Weighted clusters for the spin-3/2 Heisenberg model on the Kekulé honeycomb lattice, J = (1, 0.4)

Spins 3/2 sit on the infinite Kekulé honeycomb lattice. Its 2D cell has six sites (A1 to A6), and A6(0,−1) is A6 shifted by (0,−1) cells. Each cell's nine bonds form two symmetry classes:
class 1, J₁ = 1: A1–A2, A1–A4, A2–A3, A3–A6, A4–A5, A5–A6 (making hexagons)
class 2, J₂ = 0.4: A1–A6(0,−1), A2–A5(1,−1), A3–A4(1,0) (making dimers)
H = Σ J Sᵢ·Sⱼ counts each bond once, with ħ = 1. Bound the ground-state energy per site, e.

Bounds are rounded outwards (lower ones down, upper ones up). Unless stated otherwise, gaps and percentages come from the printed numbers.

Let c₁, c₂ be the means of ⟨S·S⟩ over each class. Then e = c₁ + 0.2 c₂. Adding angular momenta shows 2c₁ ≥ −6 on a two-arm star (A1, A2, A4) and 2c₁ + c₂ ≥ −33/4 on a three-arm star (A1, A2, A4, A6(0,−1)). Multiplying by 0.3 and 0.2 and summing gives e ≥ −3.4500.

Any state bounds e from above. These repeat a unit along the given cell vectors, perhaps with commuting or disjoint gates on top, so that interval arithmetic can evaluate them on the infinite lattice.
optimized unit | repeated by | e ≤
six unentangled spins | (1,0) (0,1) | −2.7 + 10⁻⁶
six spins with 9 commuting gates exp(−iθSᶻSᶻ), one a bond, in local axes | (1,0) (0,1) | −3.0610
one 6-site cluster | (1,0) (0,1) | −3.1114
two 6-site clusters joined by six 2-site gates | (1,0) (1,−2) | −3.1453

For Anderson's cluster bound, spread one cell's total couplings, 6 for c₁ and 1.2 for c₂, over the matching terms in a cluster, to make an operator W. Averaged over its symmetry copies, ⟨W⟩ = 6e in the ground state, so e ≥ λ/6 for its lowest eigenvalue λ. The weights can be tuned, and other terms added with weights that cancel over equivalent places, since neither changes that average. These are five of 18 clusters tried with tuned weights, each the best trade-off of bound and simplicity in its size range, except IV, picked as a weaker contrast:
I, A1 with its three neighbours: A1, A6(0,−1), A2, A4
II, a class-2 bond with three of its four neighbours: A1, A6(0,−1), A4, A2, A5(0,−1)
III, A1 with its three neighbours and two further sites: A1, A6(0,−1), A2, A4, A3, A5
IV, a hexagon: A1, A4, A3(−1,0), A2(−1,0), A5(0,−1), A6(0,−1)
V, A1 with two of its three neighbours and five further sites: A1, A2, A4, A3, A5, A6, A3(−1,0), A5(1,−1)

The table has certified lower bounds on e, with the number of free weights in brackets. The gap is from a row's best bound to the best trial state's energy, relative to that energy's magnitude, 3.1453.
cluster | sites | bonds by class | equal weights | tuned weights | added pair terms | added four-site terms | gap | seconds
I | 4 | 2+1 | −3.3677 | none free | none free | none free | 7.1% | <0.1
II | 5 | 3+1 | −3.4890 | −3.3677 (2) | −3.3677 (8) | −3.3677 (9) | 7.1% | 0.1
III | 6 | 4+1 | −3.4809 | −3.3456 (1) | −3.3456 (6) | −3.3456 (7) | 6.4% | 0.3
IV | 6 | 3+3 | −3.8694 | none free | none free | none free | 23% | <0.1
V | 8 | 6+2 | −3.2809 | −3.2657 (2) | −3.2402 (16) | not run | 3.0% | 19
On V, tuned weights close 11% of the gap from −3.2809 and added pair terms 19%. The 5 sites of II beat the 6 of IV by 0.5017.

Number the sites of V from 1 to 8. Each row's terms share its weight evenly.
for | terms | equal weight | mean in a ground state of that W | tuned weight
c₁ | 1–2, 1–3 | 2 | −2.731 | 2.9
c₁ | 2–4, 3–5 | 2 | −2.694 | 2.2
c₁ | 4–6, 5–6 | 2 | −2.878 | 0.9
c₂ | 2–8, 3–7 | 1.2 | −2.565 | 1.2
Equal weights let c₁ be −2.878 on 4–6 but −2.694 on the equivalent 2–4. Tuning gives these two terms the weights 0.45 and 1.1, and both means become −2.778 in a mixture of the tuned W's lowest states. For total Sᶻ = 1, 2, 3, 4, 5, W's lowest levels are −19.5940, −19.5940, −19.5940, −18.6920, −17.4051, and no other sector goes below the least of them. With these rounded weights, interval Cholesky factorization proves W ≥ −19.5941, so e ≥ −3.2657.

That optimum still tells apart operators that the lattice makes equivalent. Added terms equalize the sets (a), (b) and (c) in turn, each the best of up to four tried, using five of the 14 further free weights.
set | added terms | mean just before its turn | weight
(a) | S·S on 2–7, 3–8 | −1.912 | 0.857
(a) | S·S on 6–7, 6–8 | −2.187 | −0.857
(b) | S·S on 1–4, 1–5 | 2.088 | 1.534
(b) | S·S on 2–3 | 2.005 | 2.013
(b) | S·S on 2–6, 3–6 | 2.050 | −3.766
(b) | S·S on 4–5 | 2.042 | 0.219
(c) | S·S on 1–6 | −2.042 | −0.932
(c) | S·S on 2–5, 3–4 | −1.993 | 0.932
The four earlier weights are now 4.288, 2.23, −0.518, 1.2. With this rounding, W ≥ −19.4467, so e ≥ −3.2412, a gain of 0.0245. With unrounded weights, the three steps bring 36.1%, 49.5% and 14.4% of the gain. The table's −3.2402 comes from a separate certificate, with all 16 free weights tuned to seven decimals.

The best lower bound is the table's entry for V with added pair terms, whose certificate isn't printed. So −3.2402 ≤ e ≤ −3.1453, which is 0.4453 to 0.5402 below the unentangled state's −2.7. Quantum Monte Carlo on 864 sites at temperature 1/20 gives an uncertified −3.1588 ± 0.0005, 86% of the way from the lower bound to the upper.
uncertified mean | optimum of cluster V | best trial state | difference × coefficient in e
c₁ | −2.7917 | −2.7468 | 0.0449
c₂ | −2.2424 | −1.9929 | 0.0499
The last column adds up to 0.0948, which differs from cluster V's gap of 0.0949 owing to rounding.

Retuning cluster III, without added terms, at other values of J₂ gives these bounds, beside its uncertified means:
J₂ | e ≥ | c₁ | c₂
−0.2 | −3.0580 | −2.87 | 1.84
0 | −2.8990 | −2.90 | −0.67
0.2 | −3.1126 | −2.89 | −2.24
0.6 | −3.5939 | −2.83 | −2.55
0.8 | −3.8545 | −2.79 | −2.66
1.2 | −4.4052 | −2.70 | −2.85
Used as a trial state at another J₂, the original ground state has energy e + (0.5 c₂)(J₂ − 0.4), which can't be below that row's bound. Since e ≤ −3.1453, J₂ = 1.2 gives c₂ ≥ (−4.4052 + 3.1453)/0.4 ≥ −3.150 and J₂ = 0 gives c₂ ≤ (−2.8990 + 3.1453)/(−0.2) ≤ −1.231.